The kinetic energy of HOK from density matrices under an energy cap

HOK is linear, in the order H–O–K along z. It has O–H = 0.96 Å and O–K = 2.19 Å. Ĥ is the Coulomb Hamiltonian of 6 electrons (22 more are frozen) in 9 orbitals: 8σ² 3π⁴ of Hartree–Fock (RHF) in def2-TZVP, and the span of their 6 most occupied MP2 natural virtuals. Its rounded integrals define a finite-basis problem, not the continuum one. Energies are in mEh, with totals counted from E(RHF) = −674.637 Eh. The Fock levels are 8σ −468 (78% on O), 3π −323 (99% on O), 9σ 911, 4π 915, 10σ 1495 and 5π 1919. Percentages are uncertified weights of orbitals on atoms and, below, of vectors in excitations i → a of the RHF determinant (only the largest are listed).

ψ is the lowest of 678 ¹A₁ states (in C₂v), and A is the kinetic energy, ½Σp² over the 6 active electrons (in Eh). Operators are projected on these states. Enclose ⟨A⟩ in ψ by semidefinite programs over the 504 elements of the one- and two-electron density matrices, given the electron number N, the spin S and an upper bound U on the energy. Bounds are rounded outwards. Widths are taken from the printed bounds; other table entries, intermediate steps and diagnostics use unrounded values.

The one-electron matrix of A has the rounded eigenvalues 0.52 (×2), 1.03, 2.71 (×2), 2.72, 4.79 (×2), 4.97. Filling the unrounded ones from either end with 3 pairs gives A₋ = 4.1 ≤ A ≤ A₊ = 29.2. Shell by shell, RHF gives 2×2.111 (8σ) + 4×2.025 (3π) ≈ 12.32. Every state has ⟨O†O⟩ ≥ 0 for O ~ aa (D), a†a† (Q) and a†a (G), and ⟨O†O + OO†⟩ ≥ 0 for aaa (T1) and a†aa (T2). For O ~ a†a that keep its spin and spatial symmetry, the eigenstate ψ also obeys 9 Brillouin equations ⟨[Ĥ, O]⟩ = 0 (B) and, being the lowest, stability, ⟨[O†, [Ĥ, O]]⟩ ≥ 0 (St). So ⟨A⟩ lies between the extremes of A over all density matrices that pass these tests and have ⟨Ĥ⟩ ≤ U; no gap is needed. With U = −122.85, from full CI, verified dual solutions give these intervals, whose widths are in units of 0.0922, the distance from RHF's 12.3242 to the uncertified true 12.4164:
conditions | largest block | seconds | energy ≥ | ⟨A⟩ | width
D and occupations ≤ 2 | 18 | 0.24 | −807 | [8.6, 17.7] | 99
DQ | 18 | 0.24 | −703 | [8.8, 17.0] | 89
DQG | 27 | 0.59 | −131.1 | [11.8, 13.1] | 14
DQG + B | 27 | 0.53 | −131.1 | [12.36, 12.53] | 1.8
DQG + T1 + T2 | 189 | 20 | −123.20 | [12.29, 12.54] | 2.7
DQG + T1 + T2 + B | 189 | 17 | −123.20 | [12.402, 12.434] | 0.35

B removes 87% of the DQG width. It cannot raise the energy bound, since the relaxed set is closed under orbital rotations. T1 and T2 take the distance from that bound to U from 8.25 to 0.35, for which a square-root law predicts a width of 1.3×√(0.35/8.25) ≈ 0.27; it is 0.25. Keeping occupations between 0 and 2, DQG + B gives [12.32, 12.70] without D, [12.35, 12.56] without Q and [12.0, 15.0] without G.

On states of this N and S, with the squares O†O sorted by O's spin, the DQG certificates read, with rounded multipliers, A − 11.8 ⪰ 0.0350(U − Ĥ) + squares, whose mean in ψ includes 67% from singlet G, 14% from triplet D and 9.5% from singlet D; and 13.1 − A ⪰ 0.0363(U − Ĥ) + squares, whose mean in ψ includes 67% from singlet G, 12% from triplet D and 11% from singlet D. DQG's extreme one-electron density matrices (uncertified) differ most in:
element | of A | at the minimum | in ψ | at the maximum
3π–4π | 2.04 | −0.062 | −0.005 | 0.052
8σ–9σ | 1.56 | −0.022 | 0.007 | 0.035
8σ–10σ | 0.79 | −0.013 | 0.002 | 0.016
8σ | 2.11 | 1.970 | 1.970 | 1.966
The minimum has |⟨[Ĥ, O]⟩| = 220 for the rotation of 3π into 4π, and a violated doublet T2 condition, led by a†(8σ) a(8σ) a(9σ). The maximum has |⟨[Ĥ, O]⟩| = 220 for the rotation of 3π into 4π, and a violated doublet T2 condition, led by a†(8σ) a(8σ) a(9σ).

Looser caps give these intervals, beside the extremes over genuine states under the same cap:
cap U | all ¹A₁ states (uncertified) | DQG | DQG + B | DQG + B + St
none | – | [4.1, 29.2] | [10.3, 25.6] | [11.6, 19.3]
0 (RHF) | [10.2, 14.8] | [10.1, 14.9] | [12.21, 13.05] | [12.21, 13.05]
−118.0 (CISD) | [11.97, 12.87] | [11.7, 13.2] | [12.34, 12.56] | [12.34, 12.56]
−122.85 (full CI) | [12.398, 12.435] | [11.8, 13.1] | [12.36, 12.53] | [12.36, 12.53]

Under the RHF and CISD caps, DQG + B gives a narrower interval than perfect knowledge of which density matrices belong to states would. With no cap, B and St leave 31% of DQG's interval, and B alone 61%. The RHF value, 12.3242, is first excluded by DQG + B, and DQG + T1 + T2 + B proves that correlation in this space raises ⟨A⟩ by 0.077 to 0.110 Eh.